Casimir bounds for Cr₇ as a six-armed star

All 7 sites are Cr³⁺ (s = 3/2). H = Σ J Sᵢ·Sⱼ over 6 bonds (model values, cm⁻¹):
J = 20 on 1–2, 1–7
J = 12 on 1–3, 1–4, 1–5
J = 4 on 1–6
Bound E₀, the lowest of its 16,384 energies, by splitting H into solvable pieces.

Bounds are rounded outwards (lower ones down, upper ones up). Gaps, the slack and its shares come from the printed numbers.

If H is a sum of pieces, E₀ is at least the sum of their lowest eigenvalues. S(A) sums the spins on the sites A, so S(A)² = Σ s(s+1) + 2Σ Sᵢ·Sⱼ. Two such spins of sizes a and b, coupled to c (written a ⊗ b → c), have S(A)·S(B) = [c(c+1) − a(a+1) − b(b+1)]/2. Images are under the 12 symmetries generated by (4 5), (3 4) and (2 7).

Minimizing each bond, E₀ ≥ −2×20×(3/2)×(3/2 + 1) − 3×12×(3/2)×(3/2 + 1) − 4×(3/2)×(3/2 + 1) = −300. That would need S₁·S(2…7) = −6×3.75 = −22.5, below its minimum −15.

A star is a site with some of its neighbours. A linear program shares the couplings among stars:
  4 S₁·S(2…7) ≥ −4×(3/2)×(9 + 1) = −60
  4 S₁·S(2,3,4,5,7) ≥ −4×(3/2)×(15/2 + 1) = −51
  4 S₁·S(2,3,7) ≥ −4×(3/2)×(9/2 + 1) = −33; likewise S₁·S(2,4,7) and S₁·S(2,5,7)
Pairs in several pieces get their full J: 5×4 = 20 on 1–2; 3×4 = 12 on 1–3 (and pairs equivalent by symmetry). So E₀ ≥ −60 − 51 − 3×33 = −210.

Any state's mean energy bounds E₀ from above. A collinear state with 2…7 down satisfies every bond and gives −2×45 − 3×27 − 9 = −180. In a coupled state Sᵢ acts as gᵢS(A) (projection theorem), with g = 1 at first. Joining A to B adds the energy K times the product S(A)·S(B), where K = Σ J gᵢgⱼ over the bonds between them:
  Align S(2,3,4,5,7) to 15/2: g = 1/5.
  S₁ with S(2,3,4,5,7), 3/2 ⊗ 15/2 → 6: product (42 − 3.75 − 63.75)/2 = −12.75, K = 2×20×(1/5) + 3×12×(1/5) = 15.2, energy −193.8; g scales by (3.75 − 12.75)/42 = −3/14 and 17/14.
  S(1…5,7) with S₆, 6 ⊗ 3/2 → 15/2: product (63.75 − 42 − 3.75)/2 = 9, K = 4×(−3/14) = −6/7, energy −54/7.
So E₀ ≤ −193.8 − 54/7 = −7053/35, with S = 15/2.

method | certified E₀ | relative gap to −203.226
6 bonds | ≥ −300.00 | 48%
+ 57 stars | ≥ −210.00 | 3.3%
+ mixtures of S(A)², S(B)², S(A)·S(B) (<0.1 s) | ≥ −210.00 | 3.3%
SDP, ⟨O†O⟩ ≥ 0 for O linear in the spins (8 moments, <0.1 s) | ≥ −300.01 | 48%
SDP, O quadratic (61 moments, <0.1 s) | ≥ −203.255 | 0.014%
collinear | ≤ −180.00 | 11%
coupled | ≤ −201.51 | 0.84%
diagonalization (blocks ≤ 426, 0.1 s) | −203.227 to −203.226 | 0

Uncertified ⟨Sᵢ·Sⱼ⟩, averaged over images, in the ground state (coupled state in brackets): −2.69 (−2.55) on 1–2, −2.42 (−2.55) on 1–3, −2.11 (−1.93) on 1–6. The last split's slack, −203.226 + 210 = 6.774, divides among its pieces by how far their means in that state (from unrounded correlations) exceed their minima:
piece | mean | minimum | share with images
4 S₁·S(2,3,7) | −31.22 | −33 | 79%
4 S₁·S(2…7) | −59.00 | −60 | 15%
4 S₁·S(2,3,4,5,7) | −50.57 | −51 | 6%

Diagonalization finds S = 15/2 for the ground state. It puts other total spins, led by 13/2, above −196.98, so at least 6.246 cm⁻¹ higher.